Borromean windows of AABC and its parts, in Morse wells

Particles move in the three-dimensional continuum at zero total momentum, with H = Σkᵢpᵢ² + gΣxᵢⱼ v(rᵢⱼ), p = −i∇ and v(r) = exp(−2r) − exp(−r). Here k = ħ²/2m is 1/4 for A, 1 for B and 1/4 for C, and x is 0.32 for AA, 1 for AB, 0.4 for AC and 0 for BC. Like particles are bosons. For AAB, AAC, ABC and AABC, numbered as written, bound the critical g above which H has negative spectrum. Which can be bound while none of their parts is?

Bounds are rounded outwards (lower ones down, upper ones up), which can only narrow a proved window. The table's ratios come from the printed bounds, and are also rounded outwards.

Counting nodes at zero energy shows that p² + gv first binds at g₀ ∈ [1.8283, 1.8284]. So a pair binds at g₀(kᵢ + kⱼ)/x, which is in [2.856, 2.857] for AA, [2.285, 2.286] for AB and [2.285, 2.286] for AC.
If the kinetic energy T is at least Σaᵢⱼpᵢⱼ², with each pᵢⱼ conjugate to rᵢⱼ, then H ≥ 0 for g ≤ g₀ min(a/x). The naive shares (kᵢ + kⱼ)/(number of bodies − 1) drop each pair's overall motion, and Hall and Post's (kᵢ + kⱼ)(mᵢ + mⱼ)/Σm do not. Better still, take a simplex with squared edges Dᵢⱼ, put (Dⱼₗ − Dᵢₗ)/2Dᵢⱼ of each spectator's pₗ into pᵢⱼ, match T whenever pᵢ = −pⱼ and the rest vanish, and tune D until a is nearly proportional to x. Shares and their equations are exact rationals, used unrounded, and decimals of a/x are rounded down. In the other direction, a trial state has negative energy above g = ⟨T⟩/⟨−Σxv⟩.

AAB. For AA and AB, the naive a/x = (25/32, 5/8) gives 1.142, and Hall and Post's (25/18, 25/36) gives 1.269. Edges D₁₂ = 14 and D₁₃ = 19 give p₁₂ = (p₁ − p₂)/2 and p₁₃ = (p₁ − p₃)/2 + (5/38)p₂. Matching needs
a₁₂ + 0.2715 a₁₃ ≈ 0.5
(1/4) a₁₂ + 1.3989 a₁₃ ≈ 1.25
so T ≈ 0.2706 p₁₂² + 0.8452 (p₁₃² + p₂₃²). Now a/x ≥ (0.8454, 0.8452), and nothing binds up to 1.545. A Gaussian with ⟨r²⟩ ≈ (15.5, 20.4) has ⟨T⟩ ≤ 0.2258 and ⟨Σxv⟩ ≤ −0.09825, so its energy is negative from g = 2.299.

AAC. For AA and AC, the naive a/x = (25/32, 5/8) gives 1.142, and Hall and Post's (25/24, 5/6) gives 1.523. Edges D₁₂ = 23 and D₁₃ = 21 give p₁₂ = (p₁ − p₂)/2 and p₁₃ = (p₁ − p₃)/2 − (1/21)p₂. Matching needs
a₁₂ + 0.5998 a₁₃ ≈ 0.5
(1/4) a₁₂ + 1.2046 a₁₃ ≈ 0.5
so T ≈ 0.2868 p₁₂² + 0.3555 (p₁₃² + p₂₃²). Now a/x ≥ (0.8960, 0.8888), and nothing binds up to 1.624. A Gaussian with ⟨r²⟩ ≈ (20.7, 19.0) has ⟨T⟩ ≤ 0.1155 and ⟨Σxv⟩ ≤ −0.04773, so its energy is negative from g = 2.420.

ABC. For AB and AC, the naive a/x = (5/8, 5/8) gives 1.142, and Hall and Post's (25/36, 10/9) gives 1.269. Edges D₁₂ = 82, D₁₃ = 33 and D₂₃ = 98 give p₁₂ = (p₁ − p₂)/2 + (65/164)p₃, p₁₃ = (p₁ − p₃)/2 + (8/33)p₂ and p₂₃ = (p₂ − p₃)/2 − (1/4)p₁. Matching needs
a₁₂ + 0.0663 a₁₃ + (9/16) a₂₃ ≈ 1.25
0.0107 a₁₂ + a₁₃ + (1/16) a₂₃ ≈ 0.5
0.8034 a₁₂ + 0.5512 a₁₃ + a₂₃ ≈ 1.25
so T ≈ 1.214 p₁₂² + 0.4866 p₁₃² + 0.006317 p₂₃². Now a/x ≥ (1.214, 1.216), and nothing binds up to 2.219. A Gaussian with ⟨r²⟩ ≈ (20.3, 17.7, 32.3) has ⟨T⟩ ≤ 0.1977 and ⟨Σxv⟩ ≤ −0.05955, so its energy is negative from g = 3.320.

AABC. For AA, AB and AC, the naive a/x = (25/48, 5/12, 5/12) gives 0.761, and Hall and Post's (25/26, 0.4807, 10/13) gives 0.878. Edges D₁₂ = 45, D₁₃ = 77, D₁₄ = 50 and D₃₄ = 95 give p₁₂ = (p₁ − p₂)/2, p₁₃ = (p₁ − p₃)/2 + (16/77)p₂ + (45/154)p₄, p₁₄ = (p₁ − p₄)/2 + (1/20)p₂ + (9/50)p₃ and p₃₄ = (p₃ − p₄)/2 − (27/190)(p₁ + p₂). Matching needs
a₁₂ + 0.1708 a₁₃ + 0.405 a₁₄ ≈ 0.5
(1/4) a₁₂ + 1.5010 a₁₃ + 0.1193 a₁₄ + 0.4123 a₃₄ ≈ 1.25
(1/4) a₁₂ + 0.0503 a₁₃ + 1.3025 a₁₄ + 0.1281 a₃₄ ≈ 0.5
1.2552 a₁₃ + 0.9248 a₁₄ + a₃₄ ≈ 1.25
so T ≈ 0.2448 p₁₂² + 0.7665 (p₁₃² + p₂₃²) + 0.3069 (p₁₄² + p₂₄²) + 0.004091 p₃₄². Now a/x ≥ (0.7650, 0.7665, 0.7672), and nothing binds up to 1.398. A Gaussian with ⟨r²⟩ ≈ (14.6, 22.4, 17.1, 29.4) has ⟨T⟩ ≤ 0.2732 and ⟨Σxv⟩ ≤ −0.1304, so its energy is negative from g = 2.096.

Sums of correlated Gaussians (their number and time in brackets) give upper bounds. A cluster also has negative spectrum once any part of it does, which gives the better upper bound 2.286 for ABC (from AB). The last column is the critical g relative to the g at which one of the cluster's pairs first binds, so it is at most 1.
cluster | critical g ≥ | ≤, small basis | ≤, large basis | ratio
AAB | 1.545 | 1.859 (8, 0.3 s) | 1.850 (32, 3.0 s) | [0.675, 0.810]
AAC | 1.624 | 1.953 (8, 0.2 s) | 1.942 (32, 2.3 s) | [0.710, 0.850]
ABC | 2.219 | 2.301 (8, 0.1 s) | 2.289 (32, 1.1 s) | [0.970, 1.000]
AABC | 1.398 | 1.743 (10, 0.6 s) | 1.726 (48, 12 s) | [0.611, 0.756]
AAB is bound with no bound part for 1.850 < g ≤ 2.285. AAC is bound with no bound part for 1.942 < g ≤ 2.285. For ABC no window below the pair's 2.285 is proved. AABC has negative spectrum before any pair does, but AAB is only excluded up to 1.545, so which of them binds first is undecided.